The first electron miniband of a nonpolar GaN/AlGaN superlattice with four layers in 4 nm

At zero in-plane momentum, an electron's envelope u(z) has H = −(d/dz) p (d/dz) + V, with p = (38.1/m) meV nm² for a relative mass m. These model layers repeat without end:

layer | material | d (nm) | V (meV) | m
1 | Al0.5Ga0.5N | 0.5 | 850 | 0.26
2 | GaN | 1.5 | 0 | 0.2
3 | Al0.5Ga0.5N | 0.8 | 850 | 0.26
4 | GaN | 1.2 | 0 | 0.2

Enclose miniband 1 for all Bloch vectors, in meV.

All bounds are rounded outwards (lower ones down, upper ones up). Widths, gaps and percentages come from the printed bounds.

A free (Neumann) cut lets u jump, so it can only lower the levels. A hard (Dirichlet) one forces u = 0, and can only raise them. Neither leaves any dependence on the Bloch vector. Cutting all four interfaces leaves boxes with levels V + p(jπ/d)², from j = 0 if free and j = 1 if hard. Here p ≈ 146.54, 190.5, 146.54, 190.5 and pπ²/d² ≈ 5785, 836, 2260, 1306. Rounded outwards, the free levels start 0, 0 and the hard ones 836, 1306.

Cutting through the middles of layers 1 and 3 leaves two wells.

between layers | lowest free levels ≥ | lowest hard levels ≤
1 and 3 | 192.4, 842.2 | 393.6, 1596.4
3 and 1 | 238.3 | 530.0

Sorted, these put miniband 1 in [192.4, 393.6] and miniband 2 above 238.3, which doesn't separate them.

Each level is certified by a count. A layer's solution with end values u and w gives ⟨H − E⟩ = a(u² + w²) − 2buw, where q = √(|E − V|/p), a = pq cot qd and b = pq/sin qd (hyperbolic if E < V). Adding these forms gives an exact Schur complement, a cyclic matrix in which neighbouring interfaces couple by −b (the last by +b if u is antiperiodic). So the levels below E number Σ ⌊qd/π⌋, over layers with E > V, plus that matrix's negative pivots (Wittrick–Williams).

By Floquet theory the bottom of miniband 1 is the first periodic level. At E = 210.2, with p and q unrounded in the later columns:

layer | E − V | q | qd | a | b
1 | −639.8 | 2.0895 | 1.045 | 392.68 | 245.85
2 | 210.2 | 1.0504 | 1.576 | −0.97 | 200.11
3 | −639.8 | 2.0895 | 1.672 | 328.62 | 119.31
4 | 210.2 | 1.0504 | 1.261 | 64.16 | 210.14

From the interface before layer 1, the diagonal is 456.84, 391.71, 327.65, 392.78 and the corner entry −210.14. These rounded entries have pivots 457, 259, 173, 0.62, of the same signs as the exact ones, so the count is 0 + 0 = 0 and the bottom is above 210.2.

The top of miniband 1 is the first antiperiodic level. At E = 262.7:

layer | E − V | q | qd | a | b
1 | −587.3 | 2.0020 | 1.001 | 384.99 | 249.31
2 | 262.7 | 1.1743 | 1.761 | −43.18 | 227.83
3 | −587.3 | 2.0020 | 1.602 | 318.21 | 123.28
4 | 262.7 | 1.1743 | 1.409 | 36.47 | 226.66

From the interface before layer 1, the diagonal is 421.46, 341.81, 275.03, 354.68 and the corner entry 226.66. These rounded entries have pivots 421, 194, 7.9, −4.7, of the same signs as the exact ones, so the count is 0 + 1 = 1 and the top is below 262.7.

Bisecting on the same count gives the levels for each choice of cut:

cut at | bottom ≥ | top ≤ | excess over the last row's width | time
every interface | 0 | 836 | 1496% | –
every barrier | 192.4 | 393.6 | 284% | 0.4 s
middle of layer 1 only | 205 | 321 | 121% | 0.2 s on average
middle of layer 2 only | 206 | 338 | 152% | –
middle of layer 3 only | 208.8 | 267.4 | 12% | –
middle of layer 4 only | 206.4 | 274.1 | 29% | –
no cut | 210.28 | 262.66 | – | 0.1 s

The free cut in layer 1 loses about 5.3 at the bottom. Adding γu² just after it and subtracting γu² just before it changes nothing in the uncut crystal, but makes the bound 208.88 at γ = 21, 210.28 at γ = 42 and 202.76 at γ = 84 meV nm. These γ are chosen from the uncut crystal's edge state, as about half, once and twice its p(du/dz)/u ≈ 41.8 there.

With no cut, the bottom is also at most 210.29 and the top at least 262.65, so the width lies in [52.36, 52.38]. Miniband 2 starts in [351.16, 351.17], so the gap above lies in [88.50, 88.52].